Local energies of the spin-½ XY branched chain

Each cell n ∈ ℤ has spins aₙ, bₙ and cₙ of length ½ (ħ = 1), and

H = Σₙ [−aˣₙcˣₙ − cˣₙaˣₙ₊₁ − 0.25 (aʸₙcʸₙ + cʸₙaʸₙ₊₁ + aʸₙbʸₙ) − aˣₙbˣₙ].

Bound the ground-state energy per cell, e, by Barta's inequality with Jastrow functions.

Bounds are rounded outwards (lower ones down, upper ones and ⟨H⟩ up), but a fraction's decimal after ≈ is rounded to the nearest. Gaps come from the printed bounds.

No off-diagonal element in the z basis is positive. The ground state is then nonnegative, so for any ψ > 0, e is an average of the local energy Hψ/ψ per cell over configurations, and at least its minimum. A pattern lists the sites in the order a₁, b₁, c₁, a₂, … and repeats.

For ψ = 1 the local energy is −0.5625 on ↑↑↑, −0.8125 on ↑↑↓, −0.6875 on ↑↓↑, −0.9375 on ↑↓↓ and −0.875 on ↑↑↓↑↓↓, and a search of all patterns finds nothing lower than −0.9375.

For ψ = Πₙ u^(2 bᶻₙcᶻₙ) v^(2 cᶻₙaᶻₙ₊₁), lowering aᶻₙ and lowering cᶻₙ multiplies ψ by u^(−2bᶻₙ) v^(−2cᶻₙ₋₁ − 2aᶻₙ₊₁); lowering aᶻₙ and raising cᶻₙ, by u^(2bᶻₙ) v^(−2cᶻₙ₋₁ + 2aᶻₙ₊₁); lowering cᶻₙ and lowering aᶻₙ₊₁, by u^(−2bᶻₙ); lowering cᶻₙ and raising aᶻₙ₊₁, by u^(−2bᶻₙ); lowering aᶻₙ and lowering bᶻₙ, by u^(−2cᶻₙ) v^(−2cᶻₙ₋₁); lowering aᶻₙ and raising bᶻₙ, by u^(2cᶻₙ) v^(−2cᶻₙ₋₁) (with the values before the move).

pattern | local energy | at u = 15/14, v = 14/15
↑↑↑ | −0.1875(u⁻¹v⁻² + u⁻¹v⁻¹ + u⁻¹) | −0.5634
↑↑↓ | −0.3125(u + uv²) − 0.1875uv | −0.8140
↑↓↑ | −0.1875(uv⁻² + u) − 0.3125uv⁻¹ | −0.7902
↑↓↓ | −0.3125(u⁻¹ + u⁻¹v + u⁻¹v²) | −0.8180
↑↓↑↓↑↓ | −0.3125(u + uv) − 0.1875uv² | −0.8223
↑↓↓↓↑↑ | −0.3125(u⁻¹v⁻² + u⁻¹v⁻¹) − 0.1875u⁻¹ | −0.8223

Each piece of the local energy depends on at most five consecutive spins, so a configuration is a path through overlapping words, and the lowest is a cycle. The table shows a few, including the lowest from a search of them all, the pattern ↑↓↑↓↑↓, so e ≥ −921/1120 ≈ −0.8223.

A matrix-product state of bond dimension 16 gives e ≤ −0.759149. Each row below optimizes one factor for every product of z components of its type and of even degree. Distances count places in the order above. The factors printed above were simplified, so a row of the same type can do better. A gap is the distance to −0.759149 as a fraction of |e| ≈ 0.759149.

products | factors | e ≥ | gap | some lowest patterns | ⟨H⟩ in ψ | time
pairs, distance ≤ 1 | 3 | −0.819 | 7.9% | ↑↑↓, ↓↑↑, ↓↓↑ | −0.7512 | 0.01 s
pairs, distance ≤ 2 | 6 | −0.775 | 2.1% | ↓↑↑, ↑↑↑↓↓↓, ↑↑↓↓↓↑ | −0.75884 | 0.02 s
pairs, distance ≤ 3 | 9 | −0.7645 | 0.70% | ↓↑↑, ↑↑↑↓↓↓, ↑↑↓↓↓↑ | −0.75911 | 0.05 s
pairs, distance ≤ 4 | 12 | −0.7635 | 0.57% | ↑↑↑, ↑↓↓, ↓↑↑ | −0.75912 | 0.1 s
pairs, distance ≤ 5 | 15 | −0.7634 | 0.56% | ↑↓↓, ↓↑↑, ↑↑↑↑↓↑ | −0.75913 | 0.4 s
degree ≤ 4, distance ≤ 3 | 12 | −0.7634 | 0.56% | ↑↑↑, ↑↓↓, ↓↑↑ | −0.75912 | 0.1 s
degree ≤ 4, distance ≤ 4 | 24 | −0.7613 | 0.28% | ↑↑↑↓↓↓, ↑↓↑↓↑↓, ↓↑↑↓↓↑ | −0.75914 | 0.6 s

So local energies and that state give −0.7613 ≤ e ≤ −0.759149. The lower bound comes from the optimized factors of the row “degree ≤ 4, distance ≤ 4”, by a separate certificate that is not printed. For comparison, locally translation-invariant density matrices on eight spins give e ≥ −0.759155 (0.5 s). Altogether, with those density matrices, −0.759155 ≤ e ≤ −0.759149.